The best order of 6 unequal ions in a linear harmonic trap

6 classical particles move on the x axis: 1 of kind A (charge q = 1, trap energy x²), 3 of kind B (charge q = 1, trap energy 2x²), 1 of kind C (charge q = 2, trap energy 1.5x²) and 1 of kind D (charge q = 4, trap energy 1.5x²). A pair at distance r adds qq′/r. Find the order in the ground state, and enclose its energy E₀.

Bounds, including the cost of other orders, are rounded outwards (lower ones down, upper ones up), and the closest rival's energy down and its slack up. Percentages come from the printed bounds.

Clusters first. Write each trap energy as kx²/2. The k total 20, so Lagrange's identity bounds the trap energy below by Σ_pairs kk′r²/40, and each pair can be minimized alone.
pair | number | energy | best r | minimum
AB | 3 | (1/5)r² + 1/r | 1.357 | 1.1052
AC | 1 | (3/20)r² + 2/r | 1.882 | 1.5940
AD | 1 | (3/20)r² + 4/r | 2.371 | 2.5303
BB | 3 | (2/5)r² + 1/r | 1.077 | 1.3925
BC | 3 | (3/10)r² + 2/r | 1.494 | 2.0083
BD | 3 | (3/10)r² + 4/r | 1.882 | 3.1880
CD | 1 | (9/40)r² + 8/r | 2.61 | 4.5979
So E₀ ≥ 31.80. The sum of a triple's three such pair energies has the minimum (certified as below) ABB 3.881 (×3), ABC 4.894 (×3), ABD 6.975 (×3), CAD 9.233 (×1), BBB 4.661 (×1), BBC 5.800 (×3), BBD 8.161 (×3), CBD 9.956 (×3). Each pair lies in 4 triples, and dividing the total by 4 gives E₀ ≥ 33.22. The 15 clusters of 4, divided by 6, give 34.50. The 6 clusters of 5, divided by 4, give 35.72.

In a fixed order each pair energy is convex in x′ − x, so it lies above its tangent at trial positions, a constant force qq′/r². The particles then decouple. With G the net force on one from the others, minimizing kx²/2 − Gx gives E ≥ E_trial − Σ (kx − G)²/(2k) for that whole order. Take CABBBD at −1.79, −0.96, −0.38, 0.12, 0.65, 1.9. For each later particle, a row gives the distance, the pair energy and the force on that particle.
C₁ | 0.83, 2.4096, 2.903 | 1.41, 1.4184, 1.006 | 1.91, 1.0471, 0.548 | 2.44, 0.8197, 0.336 | 3.69, 2.168, 0.588
A₂ | 0.58, 1.7241, 2.973 | 1.08, 0.9259, 0.857 | 1.61, 0.6211, 0.386 | 2.86, 1.3986, 0.489
B₃ | 0.5, 2, 4 | 1.03, 0.9709, 0.943 | 2.28, 1.7544, 0.769
B₄ | 0.53, 1.8868, 3.56 | 1.78, 2.2472, 1.262
B₅ | 1.25, 3.2, 2.56
particle | G | kx | slack
C₁ | −5.381 | −5.37 | 2.02×10⁻⁵
A₂ | −1.802 | −1.92 | 0.00348
B₃ | −1.733 | −1.52 | 0.00567
B₄ | 0.583 | 0.48 | 0.00133
B₅ | 2.665 | 2.6 | 0.000528
D₆ | 5.668 | 5.7 | 0.000171
The rows' pair energies sum to 7.8628 + 4.6697 + 4.7253 + 4.134 + 3.2, and the trap adds 12.3054. The minimum for CABBBD is therefore in [36.886, 36.898].

trial for CABBBD | lower | upper | gap/E₀
equal spacing 0.7 from −1.85, matched to the equilibrium | 16 | 40 | 65%
equilibrium rounded to 0.1 | 36.48 | 36.96 | 1.3%
equilibrium rounded to 0.01 | 36.886 | 36.898 | 0.033%
equilibrium rounded to 0.001 | 36.8963449 | 36.8963547 | 2.7×10⁻⁵%
Measured from the final upper bound, the cluster bounds leave 14%, 10%, 6.5% and 3.2%.

The closest rival, CBBBAD, taken at −1.65, −0.75, −0.23, 0.27, 0.85, 2.03, has the unbalanced forces 0.036, −0.098, −0.03, 0.16, −0.032, −0.034, so it can't go below its energy less its slack, 37.060 − 0.006 = 37.054. Certifying all 60 orders (up to reflection) at their equilibria, in interval arithmetic, took 0.08 s. The table has the lowest 14 and the highest two.
rank | order | spacings | E, at least
1 | CABBBD | 0.83, 0.57, 0.51, 0.53, 1.24 | 36.8963529
2 | CBBBAD | 0.90, 0.52, 0.50, 0.58, 1.18 | 37.059
3 | ACBBBD | 0.83, 0.75, 0.51, 0.53, 1.25 | 37.364
4 | CBABBD | 0.88, 0.50, 0.50, 0.53, 1.24 | 37.565
5 | CBBABD | 0.89, 0.52, 0.50, 0.51, 1.23 | 37.621
6 | ABBBCD | 0.74, 0.52, 0.50, 0.70, 1.38 | 38.58
7 | ABCBBD | 0.73, 0.63, 0.65, 0.53, 1.25 | 38.93
8 | ABBCBD | 0.73, 0.52, 0.63, 0.66, 1.25 | 39.30
9 | BCBBAD | 0.65, 0.68, 0.50, 0.57, 1.17 | 39.71
10 | ADBBBC | 1.01, 1.00, 0.51, 0.52, 0.90 | 39.72
11 | BABBCD | 0.52, 0.53, 0.50, 0.70, 1.37 | 40.10
12 | BCABBD | 0.64, 0.66, 0.50, 0.52, 1.24 | 40.32
13 | BCBABD | 0.65, 0.68, 0.50, 0.51, 1.23 | 40.33
14 | BACBBD | 0.50, 0.65, 0.65, 0.53, 1.25 | 40.58
59 | BBADCB | 0.52, 0.46, 0.80, 1.01, 0.61 | 49.44
60 | BACDBB | 0.48, 0.62, 1.01, 0.76, 0.53 | 49.55
The first equilibrium's energy is at most 36.8963530. So 36.8963529 ≤ E₀ ≤ 36.8963530, and the ground state is CABBBD. Any inequivalent order costs at least 0.16 more, about 0.43% of E₀.